Exactly solvable pieces for the spin-1/2 Heisenberg model on the square-octagon lattice with centred octagons, J = (1, 1, 1)

Spins 1/2 sit on the infinite square-octagon lattice with centred octagons. Its 2D cell has five sites (A, B1 to B4), and B4(1,0) is B4 shifted by (1,0) cells. Each cell's 14 bonds form three symmetry classes:
class 1, J₁ = 1: B1–B2, B1–B4(1,0), B2–B3(0,1), B3–B4(1,−1) (making squares)
class 2, J₂ = 1: B1–B3, B2–B4 (making dimers)
class 3, J₃ = 1: A–B1, A–B1(−1,0), A–B2, A–B2(0,−1), A–B3, A–B3(−1,0), A–B4, A–B4(0,−1) (spokes, making a connected net)
H = Σ J Sᵢ·Sⱼ counts each bond once, with ħ = 1. Bound the ground-state energy per site, e.

Decimal bounds are rounded outwards (lower ones down, upper ones up). Gaps and percentages come from the printed numbers.

Let cₖ be the mean of ⟨S·S⟩ over class k. The classes have 4/5, 2/5 and 8/5 bonds per site, so e = (4/5)c₁ + (2/5)c₂ + (8/5)c₃. An operator inequality on a small piece, averaged over its symmetry copies, constrains c₁, c₂ and c₃ in any state. Minimizing e under such constraints gives a lower bound. A piece's sites are numbered as listed, and a sum of spins shares its letter with its quantum number.

Single bonds allow −3/4 ≤ c₁, c₂, c₃ ≤ 1/4, so e ≥ −21/10, with the optimum c = (−3/4, −3/4, −3/4).

Stars.
(a) On the five-arm star {B1, A, B2, B3, A(1,0), B4(1,0)}, K = S₂+…+S₆ and T = S₁+K give S₁·K = (1/2)T(T+1) − (1/2)K(K+1) − 3/8, with minimum −7/4 at (K, T) = (5/2, 2) (next −5/4 at (3/2, 1), then −3/4 at (1/2, 0)). Its bonds 1–3, 1–6 (class 1), 1–4 (class 2) and 1–2, 1–5 (class 3) give 2c₁ + c₂ + 2c₃ ≥ −7/4, which the last optimum's −15/4 violates.
(b) On the eight-arm star {A, B1, B2, B3, B4, B1(−1,0), B2(0,−1), B3(−1,0), B4(0,−1)}, K = S₂+…+S₉ and T = S₁+K give S₁·K = (1/2)T(T+1) − (1/2)K(K+1) − 3/8, with minimum −5/2 at (K, T) = (4, 7/2) (next −2 at (3, 5/2), then −3/2 at (2, 3/2)). Its eight bonds of class 3 give 8c₃ ≥ −5/2, which the last optimum's −6 violates.
By (a) and (b), e = (2/5)(2c₁ + c₂ + 2c₃) + (1/10)(8c₃) ≥ −7/10 − 1/4 = −19/20, now at c = (−7/16, −1/4, −5/16).

Simplices.
(c) On the triangle {A, B1, B3}, T = S₁+S₂+S₃ gives S₁·S₂ + S₁·S₃ + S₂·S₃ = (1/2)T(T+1) − 9/8, with minimum −3/4 at T = 1/2 (next 3/4 at 3/2). Its bonds 2–3 (class 2) and 1–2, 1–3 (class 3) give c₂ + 2c₃ ≥ −3/4, which the last optimum's −7/8 violates.
(d) The triangle {A, B1, B2} has the levels of (c). Its bonds 2–3 (class 1) and 1–2, 1–3 (class 3) give c₁ + 2c₃ ≥ −3/4, which the last optimum's −17/16 violates.
The new optimum also rests on a piece of an earlier kind.
(e) On the three-arm star {B1, B2, B3, B4(1,0)}, K = S₂+S₃+S₄ and T = S₁+K give S₁·K = (1/2)T(T+1) − (1/2)K(K+1) − 3/8, with minimum −5/4 at (K, T) = (3/2, 1) (next −3/4 at (1/2, 0), then 1/4 at (1/2, 1)). Its bonds 1–2, 1–4 (class 1) and 1–3 (class 2) give 2c₁ + c₂ ≥ −5/4, which the last optimum's −9/8 satisfies.
By (e), (c) and (d), e = (2/15)(2c₁ + c₂) + (4/15)(c₂ + 2c₃) + (8/15)(c₁ + 2c₃) ≥ −1/6 − 1/5 − 2/5 = −23/30, now at c = (−5/12, −5/12, −1/6).

Complete multipartite pieces gain nothing, as c = (−5/12, −5/12, −1/6) still satisfies all 3 inequalities kept for these pieces, which aren't listed here.

Pieces with weighted inner bonds.
(f) On the 6-site piece {B1, B2, A, B3, A(1,0), B4(1,0)}, K = S₃+S₄, L = S₅+S₆, M = S₂+K+L and T = S₁+M give 2S₁·M + S₅·S₆ + S₃·S₄ = T(T+1) − M(M+1) + (1/2)L(L+1) + (1/2)K(K+1) − 9/4, with minimum −3 at (K, L, M, T) = (0, 0, 1/2, 0), (0, 1, 3/2, 1) and (1, 1, 5/2, 2) (next −2 at (0, 1, 1/2, 0) and (1, 1, 3/2, 1)), up to swapping like groups of sites. Its bonds 1–2, 1–6 (class 1), 1–4 (class 2) and 1–3, 1–5, 3–4, 5–6 (class 3), counted with their weights, give 4c₁ + 2c₂ + 6c₃ ≥ −3, which the last optimum's −7/2 violates.
(g) On the four-triangle windmill {A, B1, B3, B2, B4, B1(−1,0), B3(−1,0), B2(0,−1), B4(0,−1)}, K = S₂+S₃, L = S₄+S₅, M = S₆+S₇, N = S₈+S₉, P = K+L+M+N and T = S₁+P give 2S₁·P + S₈·S₉ + S₆·S₇ + S₄·S₅ + S₂·S₃ = T(T+1) − P(P+1) + (1/2)N(N+1) + (1/2)M(M+1) + (1/2)L(L+1) + (1/2)K(K+1) − 15/4, with minimum −4 at (K, L, M, N, P, T) = (0, 0, 0, 1, 1, 1/2), (0, 0, 1, 1, 2, 3/2), (0, 1, 1, 1, 3, 5/2) and (1, 1, 1, 1, 4, 7/2) (next −3), up to swapping like groups of sites. Its four class-2 and eight class-3 bonds, counted with their weights, give 4c₂ + 16c₃ ≥ −4, which the last optimum's −13/3 violates.
(h) The four-triangle windmill {A, B1, B2, B3, B2(0,−1), B4, B1(−1,0), B3(−1,0), B4(0,−1)} has the levels of (g). Its four class-1 and eight class-3 bonds, counted with their weights, give 4c₁ + 16c₃ ≥ −4, which the last optimum's −13/3 violates.
By (f), (g) and (h), e = (8/45)(4c₁ + 2c₂ + 6c₃) + (1/90)(4c₂ + 16c₃) + (1/45)(4c₁ + 16c₃) ≥ −8/15 − 2/45 − 4/45 = −2/3, now at c = (−1/3, −1/3, −1/6).

Trial states give upper bounds.
Put B2 and B3 down and A, B1 and B4 up, reversing with each step along the first or second axis. Then 4 of 4, 2 of 2 and 4 of 8 bonds are antiparallel, so c = (−1/4, −1/4, 0) and e ≤ −3/10 = −0.3.
On each antiparallel bond, with i up and j down, now apply exp(−2iθ SˣᵢSʸⱼ), and write s = sin θ, u = cos θ. These gates commute, and a partner of spin S shortens a site's mean spin by u^(2S). Summing 2S over a site's partners gives m = 4. With g = uᵐ⁻¹, a gated bond's ⟨S·S⟩ is multiplied by gᵢgⱼ + s(gᵢ + gⱼ), and any other's by u^(2S) for each partner that its ends don't share:
  c₁ = −(1/4)u⁶ − (1/2)su³
  c₂ = −(1/4)u⁶ − (1/2)su³
  c₃ = (1/8)u⁴ − (1/8)u⁶ − (1/4)su³
At s = 0.32, c ≈ (−0.31686, −0.31686, −0.05772) and e ≤ −0.4725.
Or isolate the braced square {A, B2(0,−1), B3, B4(0,−1)}, the square {B1, B3(0,1), B2, B4(1,0)} and the bond {A(0,1), B1(0,1)}, repeated by (1,0) and (0,2). Rotation-averaged ground states make all other bonds vanish. On {A, B2(0,−1), B3, B4(0,−1)}, K = S₃+S₄ and T = S₁+S₂+K give S₁·S₂ + S₁·K + S₂·K = (1/2)T(T+1) − (1/2)K(K+1) − 3/4, with minimum −7/4 at (K, T) = (1, 0). On {B1, B3(0,1), B2, B4(1,0)}, K = S₁+S₂, L = S₃+S₄ and T = K+L give K·L = (1/2)T(T+1) − (1/2)L(L+1) − (1/2)K(K+1), with minimum −2 at (K, L, T) = (1, 1, 0). So e ≤ (−7/4 − 2 − 3/4)/10 = −9/20 = −0.45.

Each row keeps the pieces above it, except in the last column. Gaps run from the exact fractions above to the −0.4725 of the gated state, relative to its magnitude.
pieces added | inequalities kept for these pieces (the strongest for each left side) | e ≥ | gap | e ≥ from these and single bonds
single bonds | 6 | −2.1000 | 344% | −2.1000
stars | 13 | −0.9500 | 101% | −0.9500
simplices | 2 | −0.7667 | 62% | −0.9000
complete multipartite pieces | 3 | −0.7667 | 62% | −1.4000
pieces with weighted inner bonds | 42 | −0.6667 | 41% | −0.6667
The last column also rests on:
  c₁ + c₂ + 2c₃ ≥ −2, from equal weights on the square {A, B1, B2, B3} (opposite corners first)
  4c₃ ≥ −2, from equal weights on the square {A, A(1,0), B1, B3} (opposite corners first)
  4c₁ ≥ −2, from equal weights on the square {B1, B3(0,1), B2, B4(1,0)} (opposite corners first)
  for simplices, e = (2/5)c₁ + (2/5)(c₂ + 2c₃) + (2/5)(c₁ + 2c₃) ≥ −3/10 − 3/10 − 3/10 = −9/10
  for complete multipartite pieces, e = (2/5)(c₁ + c₂ + 2c₃) + (1/5)(4c₃) + (1/10)(4c₁) ≥ −4/5 − 2/5 − 1/5 = −7/5
Of the inequalities kept in all rows together, 49 aren't printed above, as no bound in the table needs them.

So −0.6667 ≤ e ≤ −0.4725. The gated state leaves slack 0.7525 in (f), 1.8090 in (g) and 1.8090 in (h). Multiplied by 8/45, 1/90 and 1/45, that is 69%, 10% and 21% of the gap of 0.1942. With e ≤ −0.4725, single bonds and the lettered inequalities force c₁ ≤ −0.090; −0.228 ≤ c₃ ≤ 0.018.

Varying J₂ alone also uses:
  4c₁ + 6c₃ ≥ −5/2, from weights 2 (1–2, 1–3, 1–4, 1–5) and 1 (2–3, 4–5) on the bow tie {B1, A, B2, A(1,0), B4(1,0)}
  6c₁ + 3c₂ + 5c₃ ≥ −4, from weights 3 (1–2, 1–3, 1–4, 1–5) and 1 (3–4, 3–5) on the 5-site piece {B1, B4(1,0), A, B2, B3}
The bound is then a broken line:
J₂ | optimal c | e ≥
0 to 4/5 | (−2/5, −1/4, −3/20) | −14/25 − (1/10)J₂
4/5 to 5/4 | (−1/3, −1/3, −1/6) | −8/15 − (2/15)J₂
5/4 to 2 | (−5/16, −1/2, −1/8) | −9/20 − (1/5)J₂